Bounds on HeH₄⁴⁺ (flat bow tie, R = 2 bohr) carried over from other molecules

Two electrons move in the continuum around fixed nuclei: the equilateral triangles He–H(1)–H(2) and He–H(3)–H(4), of side R, point in opposite directions from He, in one plane, with H(1) on the same side as H(3), where R = 2. In atomic units Ĥ = h₁ + h₂ + 1/r₁₂, with h = −∇²/2 − 2/r_He − 1/r_H(1) − 1/r_H(2) − 1/r_H(3) − 1/r_H(4). Energies omit the nuclear repulsion, 2·1/2 + 4·2/2 + 2·1/3.464 + 2·1/4 ≈ 6.077. The point group is D2h, with He at (0, 0, 0) and H(1) at (−1.73, 1.00, 0) and the others placed by symmetry. How well do certified results for other charges and sizes bound the energy E of its lowest singlet and triplet, with no new integral?

Bounds are rounded outwards (lower ones down, upper ones up), with L/κ and its weighted sum rounded down and the cost of missing charge up. Percentages come from the printed numbers.

Let another molecule have the certified lower bound L, and fit on some of these centres when enlarged κ times. Scaling gives κT − ΣZ/r + 1/r₁₂ ≥ L/κ with its charges Z, where T is the kinetic energy. Averaging over equivalent placings shares those charges out. From a library of solved molecules of comparable charge and size, a linear program picks some, with weights w that use no more repulsion than Ĥ has (Σw ≤ 1), and leave a share t = 1 − Σwκ ≥ 0 of T. If charges totalling z are missing once w is rounded down, they and tT are bounded like a hydrogenic atom, which costs z²/t for singlets and 5z²/(8t) for triplets. Then E is at least Σ wL/κ less that cost. Each row names a molecule, its charges and the centres that it is put on, and κ is the first two centres' distance here over that in the molecule (rounded up if irrational).

singlets of diatomics | L | κ | Z at He | Z at H(1) | L/κ | w
Li₂⁴⁺ (3, 3) on He, H(1) | −11.539 | 2/2 = 1 | 3 | 0.75 | −11.539 | 0.627
Li₂⁴⁺ (3, 3) on He, H(1) | −10.670 | 2/3 = 2/3 | 3 | 0.75 | −16.005 | 0.039
Be₂⁶⁺ (4, 4) on H(1), H(3) | −18.805 | 3.464102/2.5 ≈ 1.38565 | 0 | 2 | −13.572 | 0.25
weighted sum |  | 0.9994125 | 1.998 | 0.9995 | −11.2522 | 0.916

With z = 0.002 + 4·0.0005 and t = 0.0005875, E ≥ −11.2522 − 0.0273 = −11.2795.

singlets of up to three centres | L | κ | Z at He | Z at H(1) | L/κ | w
He₃⁴⁺ (2, 2, 2) on H(1), He, H(4) | −7.305 | 2/2 = 1 | 2 | 1 | −7.305 | 1
weighted sum |  | 1 | 2 | 1 | −7.3050 | 1

No charge is missing, so E ≥ −7.3050.

singlets of up to five centres | L | κ | Z at He | Z at H(1) | L/κ | w
H₅³⁺ (1, 1, 1, 1, 1) on He, H(1), H(2), H(3), H(4) | −3.293 | 2/3 = 2/3 | 1 | 1 | −4.940 | 0.5
LiH₄⁵⁺ (3, 1, 1, 1, 1) on He, H(1), H(2), H(3), H(4) | −12.627 | 2/1.5 = 4/3 | 3 | 1 | −9.471 | 0.5
weighted sum |  | 1 | 2 | 1 | −7.2055 | 1

No charge is missing, so E ≥ −7.2055. From above, the library's best singlet trial function for this shape, that of LiH₄⁵⁺ (3, 1, 1, 1, 1) on He, H(1), H(2), H(3), H(4), with κ = 4/3, has T ≤ 7.279, 1/r₁₂ ≤ 1.564 and Σ1/r ≥ 5.363 at He and 1.344 at H(1)/H(2)/H(3)/H(4), so E ≤ 7.279/(4/3)² + (1.564 − 2·5.363 − 4·1.344)/(4/3) ≤ −6.809.

triplets of diatomics | L | κ | Z at He | Z at H(1) | L/κ | w
Li₂⁴⁺ (3, 3) on He, H(1) | −11.508 | 2/2 = 1 | 3 | 0.75 | −11.508 | 0.557
BeLi⁵⁺ (4, 3) on He, H(1) | −15.518 | 2/2 = 1 | 4 | 0.75 | −15.518 | 0.081
Be₂⁶⁺ (4, 4) on H(1), H(3) | −18.805 | 3.464102/2.5 ≈ 1.38565 | 0 | 2 | −13.572 | 0.26
weighted sum |  | 0.998269 | 1.995 | 0.9985 | −11.1957 | 0.898

With z = 0.005 + 4·0.0015 and t = 0.001731, E ≥ −11.1957 − 0.0437 = −11.2394.

triplets of up to three centres | L | κ | Z at He | Z at H(1) | L/κ | w
He₃⁴⁺ (2, 2, 2) on H(1), He, H(4) | −7.153 | 2/2 = 1 | 2 | 1 | −7.153 | 1
weighted sum |  | 1 | 2 | 1 | −7.1530 | 1

No charge is missing, so E ≥ −7.1530.

triplets of up to five centres | L | κ | Z at He | Z at H(1) | L/κ | w
H₅³⁺ (1, 1, 1, 1, 1) on He, H(1), H(2), H(3), H(4) | −3.216 | 2/3 = 2/3 | 1 | 1 | −4.824 | 0.5
LiH₄⁵⁺ (3, 1, 1, 1, 1) on He, H(1), H(2), H(3), H(4) | −10.450 | 2/1.5 = 4/3 | 3 | 1 | −7.838 | 0.5
weighted sum |  | 1 | 2 | 1 | −6.3310 | 1

No charge is missing, so E ≥ −6.3310. From above, the library's best triplet trial function for this shape, that of LiH₄⁵⁺ (3, 1, 1, 1, 1) on He, H(1), H(2), H(3), H(4), with κ = 4/3, has T ≤ 5.824, 1/r₁₂ ≤ 0.715 and Σ1/r ≥ 3.741 at He and 1.440 at H(1)/H(2)/H(3)/H(4), so E ≤ 5.824/(4/3)² + (0.715 − 2·3.741 − 4·1.440)/(4/3) ≤ −6.119.

Solving this system directly shows the losses. In brackets is each bound's distance from the direct upper bound, relative to the ionization energy (the ion's ground energy, from a separate trial function, less this level's upper bound: −4.008 + 6.933 = 2.925 for ¹Ag, −4.008 + 6.181 = 2.173 for ³B₃u):

spin | direct enclosure | direct, without electron repulsion | carried lower bounds | carried upper bound
singlet | [−6.9334276, −6.9333855] | −8.024 (37%) | −11.2795 (149%), −7.3050 (13%), −7.2055 (9.3%) | −6.809 (4.3%)
triplet | [−6.1812776, −6.1811918] | −6.710 (24%) | −11.2394 (233%), −7.1530 (45%), −6.3310 (6.9%) | −6.119 (2.9%)

The carried bounds alone put the triplet at least 0.4780 above the singlet.